An electron in a layer with an electric field: local-energy bounds

In effective atomic units, H = −½ d²/dz² + 0.25z acts in the 1D continuum region 0 < z < 3, with ψ = 0 on both walls. The electric force is 0.25, towards the left wall. Bound E, the lowest level, from both sides.

Bounds, including intermediate ones, are rounded outwards (lower ones down, upper ones up). Gaps and shortfalls come from the printed numbers.

Since 0.25z ≥ 0, and the lowest level without it is at least 0.5483, E ≥ 0.5483.

Put z = 3x and write ψ = f(x). On 0 < x < 1,
  Hf = [−2f″ + 27x f]/36.
The boundary conditions are f(0) = 0 and f(1) = 0. If f > 0 inside, E lies between the extremes of the local energy e = Hf/f (Barta). For e to stay finite, f needs f″(0) = 0 and f″(1) = 0.

Degree 4 allows:
  f = x(1 − x)(1 + x − x²) = x − 2x³ + x⁴,
  f′ = 1 − 6x² + 4x³,
  f″ = −12x + 12x²,
  36·Hf = 24x + 3x² − 54x⁴ + 27x⁵,
  e = (8 + 9x + 9x² − 9x³)/(12 + 12x − 12x²).
Expand both polynomials in x^j(1 − x)^(3 − j):
j | numerator | denominator | ratio
0 | 8 | 12 | 0.667
1 | 33 | 48 | 0.688
2 | 51 | 48 | 1.063
3 | 17 | 12 | 1.417
The denominators are positive, so f has no other zero and e is a weighted mean of the ratios. Rows 0 and 3, rounded outwards, prove 0.666 ≤ E ≤ 1.417.

Degree 8 does better:
  f = x(1 − x)(14 + 14x − 24x² − 10x³ + 29x⁴ − 16x⁵ + 3x⁶) = 14x − 38x³ + 14x⁴ + 39x⁵ − 45x⁶ + 19x⁷ − 3x⁸,
  f′ = 14 − 114x² + 56x³ + 195x⁴ − 270x⁵ + 133x⁶ − 24x⁷,
  f″ = −228x + 168x² + 780x³ − 1350x⁴ + 798x⁵ − 168x⁶,
  36·Hf = 456x + 42x² − 1560x³ + 1674x⁴ − 1218x⁵ + 1389x⁶ − 1215x⁷ + 513x⁸ − 81x⁹,
  e = (152 + 166x − 354x² + 204x³ − 202x⁴ + 261x⁵ − 144x⁶ + 27x⁷)/(168 + 168x − 288x² − 120x³ + 348x⁴ − 192x⁵ + 36x⁶).
Expand both polynomials in x^j(1 − x)^(7 − j):
j | numerator | denominator | ratio
0 | 152 | 168 | 0.9048
1 | 1230 | 1344 | 0.9152
2 | 3834 | 4248 | 0.9025
3 | 6244 | 6840 | 0.9129
4 | 5714 | 6228 | 0.9175
5 | 3021 | 3300 | 0.9155
6 | 878 | 960 | 0.9146
7 | 110 | 120 | 0.9167
Rows 2 and 4 prove 0.9025 ≤ E ≤ 0.9175. Subdivision sharpens that to 0.9047 ≤ E ≤ 0.9167, with e least at x = 0.

The next level is Δ ≈ 1.66 higher. Polynomials fitted to flatten e about a numerical solution's energy, checked exactly, give:
degree | lower | upper | gap/Δ | seconds
6 | 0.879 | 0.951 | 0.043 | 0.007
8 | 0.9113 | 0.9132 | 0.0011 | 0.01
10 | 0.912222 | 0.912262 | 2.4e-5 | 0.01
12 | 0.9122414 | 0.9122430 | 9.6e-7 | 0.02

At E ≈ 0.9122 the eigenfunction's series begins x − 2.74x³ + 1.13x⁴ + 2.25x⁵, and f/14 begins x − 2.71x³ + x⁴ + 2.79x⁵. The printed f of degree 8 has ⟨z⟩ ≈ 1.413, against 1.412 for the eigenfunction (both uncertified). Its bounds are 0.0072 Δ apart, while its mean energy is only 1.6e-6 Δ above E (from unrounded values). The comparison bound falls short of the best upper bound by 0.22 Δ (potential's minimum).

Local-energy bounds on the same level with ∂ψ/∂z = −σψ at z = 3:
σ | lower | upper
0 | 0.6405 | 0.6406
0.3 | 0.6977 | 0.6978
3 | 0.8442 | 0.8443
∞ (ψ = 0) | 0.9122 | 0.9123